Quantum bond vibrations in a C₂₇H₁₅⁺ skeleton with seven six-membered rings

In a Su–Schrieffer–Heeger model without Coulomb terms, 26 π electrons in all, each of spin ½, move on 27 carbon atoms, bonded along 1–2–3–4–5–6–1, 3–13–12–11–10–4, 5–7–8–9–10, 8–19–18–17–16–9, 11–14–15–16, 17–23–22–21–20–18, 21–27–26–25–24–22. The one-electron matrix h has −t on each of the 33 bonds, and each t is the coordinate of its own untruncated oscillator, with the potential (t − 1)²/κ and the quantum ω. In units of an unstrained bond's hopping, κ = 0.8 and ω = 0.05. Enclose the ground energy E, counted from the free oscillators' zero-point energy.

Bounds are rounded outwards (lower ones down, upper ones up), and both terms of a bond's energy are rounded so as to lower it. The tables' gaps come from the printed numbers.

At t = 1, det(x + h) = x(x − 1)(x + 1)(x²⁴ − 32x²² + 445x²⁰ − 3547x¹⁸ + 17998x¹⁶ − 61048x¹⁴ + 141371x¹² − 224032x¹⁰ + 239398x⁸ − 166490x⁶ + 70412x⁴ − 15850x² + 1368). The occupied Hückel levels are −2.623, −2.375, −2.093, −1.939, −1.680, −1.513, −1.301, −1.282, −1.155, −1.000, −0.903, −0.737, −0.449, which before rounding give −38.099. A Lewis structure that doubles 1–6, 3–13, 4–10, 5–7, 8–19, 9–16, 11–12, 14–15, 17–23, 18–20, 21–27, 22–24, 25–26, at t = 1.8, gives E ≤ −13·2.8 = −36.4.

At any geometry the electrons' energy is at least −tr|X| − μ, with X = h − μ, and tr|X| ≤ tr(A + XA⁻¹X)/2 for every matrix A > 0. That is quadratic in the t's, so H lies above a set of softened harmonic oscillators. For μ = 0 and a diagonal A, each atom adds −A/2. A bond gains −ct², with c the mean of 1/A on its two atoms, and its ground energy is −c/(1 − κc) + (ω/2)(√(1 − κc) − 1).
A = 2.4, as in McClelland's bound, gives E ≥ −27·1.2 − 33(0.625 + 0.0046) = −53.1768. Better, take A = 2.2 on the 15 atoms with two bonds and 2.6 on the twelve atoms with three bonds:
seven bonds of type 2–2: c = 5/11, 1 − κc = 7/11, energy −0.7143 − 0.0051
16 bonds of type 2–3: c = 60/143, 1 − κc = 95/143, energy −0.6316 − 0.0047
ten bonds of type 3–3: c = 5/13, 1 − κc = 9/13, energy −0.5556 − 0.0042
So E ≥ −(15·2.2 + 12·2.6)/2 − 7·0.7194 − 16·0.6363 − 10·0.5598 = −52.9146.

From above, relaxing the bonds to t = 1 + κp, with p the bond order, moves the levels to −3.77, −3.45, −3.05, −2.85, −2.46, −2.25, −1.96, −1.87, −1.73, −1.41, −1.34, −1.16, −0.75, at an elastic cost of 9.012. From the unrounded levels, that determinant gives E ≤ −47.081, and mixing in states with one phonon and one electron–hole pair gives E ≤ −47.143 (50 ms). The unrounded levels' HOMO–LUMO gap goes from 0.449 to 0.748. The tables give upper minus lower bound relative to the upper bound's gain over Hückel, here 9.044. The choice A = |X|, with μ at the Fermi level, makes the inequality exact at one geometry. At the relaxed one its diagonal is 2.06, 1.91, 2.31, 2.24, 2.33, 1.90, 1.79, 2.33, 2.24, 2.27, 2.28, 1.98, 1.96, 1.97, 1.98, 2.25, 2.26, 2.33, 1.78, 1.83, 2.32, 2.30, 1.89, 1.97, 2.01, 2.03, 1.96. The first two rows are worked above, and each later bound is a separate certificate with a full matrix A.
A | E ≥ | gap
a number | −53.1768 | 67%
by number of bonds | −52.9146 | 64%
|X| with every t ≈ 1.46 | −47.634 | 5.4%
|X| at the relaxed geometry | −47.360 | 2.4%
optimized (0.2 s) | −47.352 | 2.3%

At the relaxed geometry the comparison potential touches the true one and is convex, so for classical nuclei that geometry is the global minimum (to 10⁻⁶ in energy). The optimized A leaves frequencies of 0.40 to 0.83 times ω. Against the determinant it loses 0.271, 2.6% of that in the potential's minimum and 97.4% in zero-point energy, while the phonon admixture gains 0.062. Uncertified:
bonds | Hückel p | relaxed t | mean t in the lower bound
1–2 | 0.66 | 1.53 | 1.52
1–6 | 0.68 | 1.55 | 1.54
2–3 | 0.57 | 1.47 | 1.47
3–4 | 0.54 | 1.44 | 1.44
3–13 | 0.51 | 1.38 | 1.38
4–5 | 0.50 | 1.40 | 1.40
4–10 | 0.53 | 1.41 | 1.41
5–6, 11–14 | 0.56 | 1.45 | 1.44
5–7 | 0.57 | 1.45 | 1.45
7–8, 8–19 | 0.58 | 1.47 | 1.47
8–9 | 0.46 | 1.35 | 1.35
9–10 | 0.54 | 1.43 | 1.43
9–16 | 0.57 | 1.48 | 1.47
10–11 | 0.52 | 1.44 | 1.43
11–12 | 0.52 | 1.39 | 1.39
12–13 | 0.76 | 1.64 | 1.63
14–15 | 0.72 | 1.59 | 1.58
15–16 | 0.57 | 1.45 | 1.44
16–17 | 0.45 | 1.33 | 1.33
17–18 | 0.47 | 1.37 | 1.37
17–23 | 0.66 | 1.55 | 1.54
18–19 | 0.56 | 1.45 | 1.45
18–20 | 0.59 | 1.48 | 1.47
20–21 | 0.60 | 1.49 | 1.48
21–22 | 0.49 | 1.40 | 1.40
21–27 | 0.54 | 1.40 | 1.41
22–23 | 0.57 | 1.46 | 1.45
22–24 | 0.55 | 1.42 | 1.42
24–25 | 0.72 | 1.61 | 1.60
25–26 | 0.60 | 1.44 | 1.44
26–27 | 0.73 | 1.62 | 1.61

one change | range of relaxed t | E ≥, relaxed A | E ≥, optimized A | E ≤ | gap
ω = 0.03 | as above | −47.249 | −47.246 | −47.119 | 1.4%
ω = 0.3 | as above | −48.753 | −48.570 | −47.400 | 13%
ω = 0.5 | as above | −49.867 | −49.461 | −47.565 | 20%
ω = 1 | as above | −52.653 | −51.518 | −47.889 | 37%
κ = 0.1 | 1.04 to 1.08 | −39.260 | −39.260 | −39.229 | 2.7%
κ = 0.2 | 1.09 to 1.15 | −40.419 | −40.419 | −40.359 | 2.7%
κ = 0.3 | 1.13 to 1.23 | −41.577 | −41.576 | −41.489 | 2.6%
κ = 1.2 | 1.48 to 1.98 | unstable | −51.978 | −51.674 | 2.2%
κ = 1.5 | 1.58 to 2.25 | unstable | −55.472 | −55.081 | 2.3%